Casimir bounds for Fe₇ as a sulfide-bridged trigonal prism with one end capped

All 7 sites are Fe²⁺ (s = 2). H = Σ J Sᵢ·Sⱼ over 12 bonds (model values, cm⁻¹):
J = 150 on 2–5, 3–6, 4–7
J = 100 on 2–3, 2–4, 3–4, 5–6, 5–7, 6–7
J = 50 on 1–2, 1–3, 1–4
Bound E₀, the lowest of its 78,125 energies, by splitting H into solvable pieces.

Bounds are rounded outwards (lower ones down, upper ones up). Gaps, the slack and its shares come from the printed numbers.

If H is a sum of pieces, E₀ is at least the sum of their lowest eigenvalues. S(A) sums the spins on the sites A, so S(A)² = Σ s(s+1) + 2Σ Sᵢ·Sⱼ. Two such spins of sizes a and b, coupled to c (written a ⊗ b → c), have S(A)·S(B) = [c(c+1) − a(a+1) − b(b+1)]/2. Images are under the 6 symmetries generated by (3 4)(6 7) and (2 3)(5 6).

Minimizing each bond, E₀ ≥ −3×50×2×(2 + 1) − 6×100×2×(2 + 1) − 3×150×2×(2 + 1) = −7200. That would need S₂·S(1,3,4,5) = −4×6 = −24, below its minimum −18.

A star is a site with some of its neighbours. A linear program shares the couplings among stars:
  50 S₂·S(1,3,4,5) ≥ −50×2×(8 + 1) = −900; likewise S₃·S(1,2,4,6) and S₄·S(1,2,3,7)
  50 S₅·S(2,6) ≥ −50×2×(4 + 1) = −500; likewise S₅·S(2,7), S₆·S(3,5), S₆·S(3,7), S₇·S(4,5) and S₇·S(4,6)
Pairs in several pieces get their full J: 2×50 = 100 on 2–3, 5–6; 3×50 = 150 on 2–5 (and pairs equivalent by symmetry). So E₀ ≥ −3×900 − 6×500 = −5700. No weights do better: ⟨Sᵢ·Sⱼ⟩ = −4 on 1–2, 1–3, 1–4, 2–3, 2–4, 3–4, 5–6, 5–7, 6–7; −6 on 2–5, 3–6, 4–7 obeys all such inequalities at this energy. But it makes S(1,2,3,4)² = 24 + 2×(−6×4) = −24, below its minimum 0.

Adding triangles and tetrahedra:
  25 S(1,2,3,4)² ≥ 0
  25 S(2,3,4)² ≥ 0
  50 S(5,6,7)² ≥ 0
  150 S₂·S₅ ≥ −150×2×(2 + 1) = −900; likewise S₃·S₆ and S₄·S₇
Pairs in several pieces get their full J: 2×50 = 100 on 2–3 (and pairs equivalent by symmetry). Subtract the squares' s(s+1) terms, 325×6 = 1950. So E₀ ≥ −3×900 − 1950 = −4650. Bicliques such as S(1,2)·S(3,4) gain nothing.

S(A)², S(B)² and S(A)·S(B) commute, so mixed pieces are solvable too, bonded or not:
  (150/7) S₂·S(1,3,4,5) + (30/7) S(1,3,4,5)² is least at 2 ⊗ 5 → 3: (150/7)×(−12) + (30/7)×30 = −900/7 [3 images]
  (250/21) S₂·S(3,4,5) + (50/21) S(3,4,5)² is least at 2 ⊗ 5 → 3: (250/21)×(−12) + (50/21)×30 = −500/7 [3 images]
  −(60/7) S₅·S(1,3,4) + (20/7) S(1,3,4)² is least at 2 ⊗ 3 → 5: −(60/7)×6 + (20/7)×12 = −120/7 [3 images]
  (125/3) S₅·S(2,6,7) + (25/3) S(2,6,7)² is least at 2 ⊗ 5 → 3: (125/3)×(−12) + (25/3)×30 = −250 [3 images]
  −(150/7) S₅·S(3,4) + (50/7) S(3,4)² is least at 2 ⊗ 3 → 5: −(150/7)×6 + (50/7)×12 = −300/7 [3 images]
  75 S₂·S₅ ≥ −75×2×(2 + 1) = −450; likewise S₃·S₆ and S₄·S₇
Pairs in several pieces get their full J: 150/7 + 2×60/7 + 2×40/7 = 50 on 1–2; 60/7 − 60/7 = 0 on 1–5; 2×150/7 + 100/7 + 2×250/21 + 60/7 + 40/7 + 100/21 = 100 on 2–3; 75 + 125/3 + 150/7 + 250/21 = 150 on 2–5; 50/3 + 60/7 + 100/21 − 60/7 − 150/7 = 0 on 2–6; 2×125/3 + 50/3 = 100 on 5–6 (and pairs equivalent by symmetry). Subtract the squares' s(s+1) terms, (1515/7)×6 = 9090/7. So E₀ ≥ −3×900/7 − 3×500/7 − 3×120/7 − 3×250 − 3×300/7 − 3×450 − 9090/7 = −29250/7.

Any state's mean energy bounds E₀ from above. A collinear state with 3, 4, 5 down frustrates 1–2, 3–4, 6–7 and gives −3×600 − 4×400 − 2×200 + 200 + 2×400 = −2800. In a coupled state Sᵢ acts as gᵢS(A) (projection theorem), with g = 1 at first. Joining A to B adds the energy K times the product S(A)·S(B), where K = Σ J gᵢgⱼ over the bonds between them:
  Align S(3,7) to 4: g = 1/2.
  S(3,7) with S₄, 4 ⊗ 2 → 2: product (6 − 20 − 6)/2 = −10, K = 100×(1/2) + 150×(1/2) = 125, energy −1250; g scales by (20 − 10)/6 = 5/3 and −2/3.
  S(3,4,7) with S₆, 2 ⊗ 2 → 1: product (2 − 6 − 6)/2 = −5, K = 150×(5/6) + 100×(5/6) = 625/3, energy −3125/3; g scales by 1/2 and 1/2.
  S₂ with S(3,4,6,7), 2 ⊗ 1 → 3: product (12 − 6 − 2)/2 = 2, K = 100×(5/12) + 100×(−1/3) = 25/3, energy 50/3; g scales by (6 + 2)/12 = 2/3 and 1/3.
  S(2,3,4,6,7) with S₅, 3 ⊗ 2 → 1: product (2 − 12 − 6)/2 = −8, K = 150×(2/3) + 100×(1/6) + 100×(5/36) = 1175/9, energy −9400/9; g scales by (12 − 8)/2 = 2 and −1.
  S₁ with S(2…7), 2 ⊗ 1 → 1: product (2 − 6 − 2)/2 = −3, K = 50×(4/3) + 50×(5/18) + 50×(−2/9) = 625/9, energy −625/3.
So E₀ ≤ −1250 − 3125/3 + 50/3 − 9400/9 − 625/3 = −31750/9, with S = 1.

method | certified E₀ | relative gap to −3836.6
12 bonds | ≥ −7200.0 | 88%
+ 49 stars | ≥ −5700.0 | 49%
+ 6 triangles and tetrahedra | ≥ −4650.0 | 21%
+ 6 bicliques | ≥ −4650.0 | 21%
18 pieces as above | ≥ −4178.6 | 8.9%
SDP, ⟨O†O⟩ ≥ 0 for O linear in the spins (6 moments, <0.1 s) | ≥ −4556.2 | 19%
SDP, O quadratic (56 moments, <0.1 s) | ≥ −3921.7 | 2.2%
collinear | ≤ −2800.0 | 27%
coupled | ≤ −3527.7 | 8.1%
diagonalization (blocks ≤ 1260, 2 s) | −3836.7 to −3836.6 | 0

Uncertified ⟨Sᵢ·Sⱼ⟩, averaged over images, in the ground state (coupled state in brackets): −0.52 (−1.39) on 1–2, −2.25 (−1.61) on 2–3, −5.35 (−4.83) on 2–5, −2.25 (−2.20) on 5–6. The last split's slack, −3836.6 + 4178.6 = 342, divides among its pieces by how far their means in that state (from unrounded correlations) exceed their minima:
piece | mean | minimum | share with images
75 S₂·S₅ | −401.4 | −450 | 43%
(150/7) S₂·S(1,3,4,5) + (30/7) S(1,3,4,5)² | −110 | −900/7 | 16%
(125/3) S₅·S(2,6,7) + (25/3) S(2,6,7)² | −233.4 | −250 | 15%
−(150/7) S₅·S(3,4) + (50/7) S(3,4)² | −29.5 | −300/7 | 12%
−(60/7) S₅·S(1,3,4) + (20/7) S(1,3,4)² | −5 | −120/7 | 11%
(250/21) S₂·S(3,4,5) + (50/21) S(3,4,5)² | −66.7 | −500/7 | 4%
Rounding makes the shares total 101%.

Diagonalization finds S = 2 for the ground state, not the coupled state's 1. It puts other total spins, led by 1, above −3776.5, so at least 60.1 cm⁻¹ higher.